A sum of squares for an Ising model with Dzyaloshinskii–Moriya terms on an infinite chain

Each site has a spin ½ with Pauli matrices X, Y, Z, and a string is a product of these. H is the sum of h over all shifts of the site numbers. Enclose the ground-state energy per site, e₀, for
  (a) h = −3Z₁Z₂ + 2X₁Z₂ − 2Z₁X₂
  (b) h = −4Z₁Z₂ + X₁Z₂ − Z₁X₂

Bounds are rounded outwards (lower ones down, upper ones up). Unless stated otherwise, percentages come from the rounded numbers as printed.

(a) Giving each term its own lowest eigenvalue, e₀ ≥ −7. The aim is to write the energy as a constant plus squares A†A, whose means cannot be negative. H is unchanged by shifts. Average the ground state over them, and write ≃ between operators that then have equal means. In A†A, two strings with real coefficients leave a cross term only if they commute, and a relative factor i reverses that. Take
  A₁ = 6Z₁Z₂ − 3iY₂ + 2Y₁Y₂ − 3Z₁X₃ − 3Z₁Z₃
    A₁†A₁ = 67 − 36Z₁X₂ − 24X₁X₂ − 36Z₂X₃ − 36Z₂Z₃ ≃ 67 − 72Z₁X₂ − 24X₁X₂ − 36Z₁Z₂
  A₂ = 6Z₂ − 8X₂ − 7Z₃ + 2iX₁Y₂ − 6iZ₁Y₂
    A₂†A₂ = 189 − 84Z₂Z₃ + 24X₁X₂ − 72Z₁X₂ + 112X₂Z₃ + 32X₁Z₂ − 96Z₁Z₂ ≃ 189 − 180Z₁Z₂ + 24X₁X₂ − 72Z₁X₂ + 144X₁Z₂
Let W = A₁†A₁ + A₂†A₂, and compare it with the energy term by term:
operator | coefficient in W | in 72h
Z₁Z₂ | −36 − 180 = −216 | −216
X₁Z₂ | 144 | 144
Z₁X₂ | −72 − 72 = −144 | −144
X₁X₂ | −24 + 24 = 0 | 0
1 | 67 + 189 = 256 | 0
So 72h ≃ W − 256. As ⟨W⟩ ≥ 0, e₀ ≥ −32/9 ≥ −3.5556.

For an upper bound, take the uniform mixture with Z₁Z₂ = Z₂Z₃ = 1, repeated every two sites. Only products of the fixed strings have nonzero means, so ⟨X₁Z₂⟩ = ⟨Z₁X₂⟩ = ⟨X₂Z₃⟩ = ⟨Z₂X₃⟩ = 0. The terms of h and of its shift by 1 give e₀ ≤ [−3 − 3]/2 = −3.

Hence −3.5556 ≤ e₀ ≤ −3, a gap of 19% of the trial energy's depth below the spectrum's mean (at 0). A ring of 12 sites gives −3.288 (uncertified). Of the unrounded lower bound's slack in that ring, in shares rounded to add up, the squares in turn hold 67%, 33%.

(b) Term by term, e₀ ≥ −6. Average as before. Take
  A₁ = 2Z₂ − X₂ − 2Z₃ − iZ₁Y₂
    A₁†A₁ = 10 − 8Z₂Z₃ − 4Z₁X₂ + 4X₂Z₃ − 2Z₁Z₂ ≃ 10 − 10Z₁Z₂ − 4Z₁X₂ + 4X₁Z₂
Let W = A₁†A₁:
operator | in W | in 4h
Z₁Z₂ | −10 | −16
X₁Z₂ | 4 | 4
Z₁X₂ | −4 | −4
1 | 10 | 0
So 4h ≃ W − 10 − 6Z₁Z₂. As ⟨W⟩ ≥ 0 and no string's mean exceeds 1 in size, e₀ ≥ (−10 − 6)/4 = −4.

For an upper bound, take the uniform mixture with Z₁Z₂ = Z₂Z₃ = 1, repeated every two sites. Then ⟨X₁Z₂⟩ = ⟨Z₁X₂⟩ = ⟨X₂Z₃⟩ = ⟨Z₂X₃⟩ = 0. The terms of h and of its shift by 1 give e₀ ≤ [−4 − 4]/2 = −4. The bounds meet, so e₀ = −4.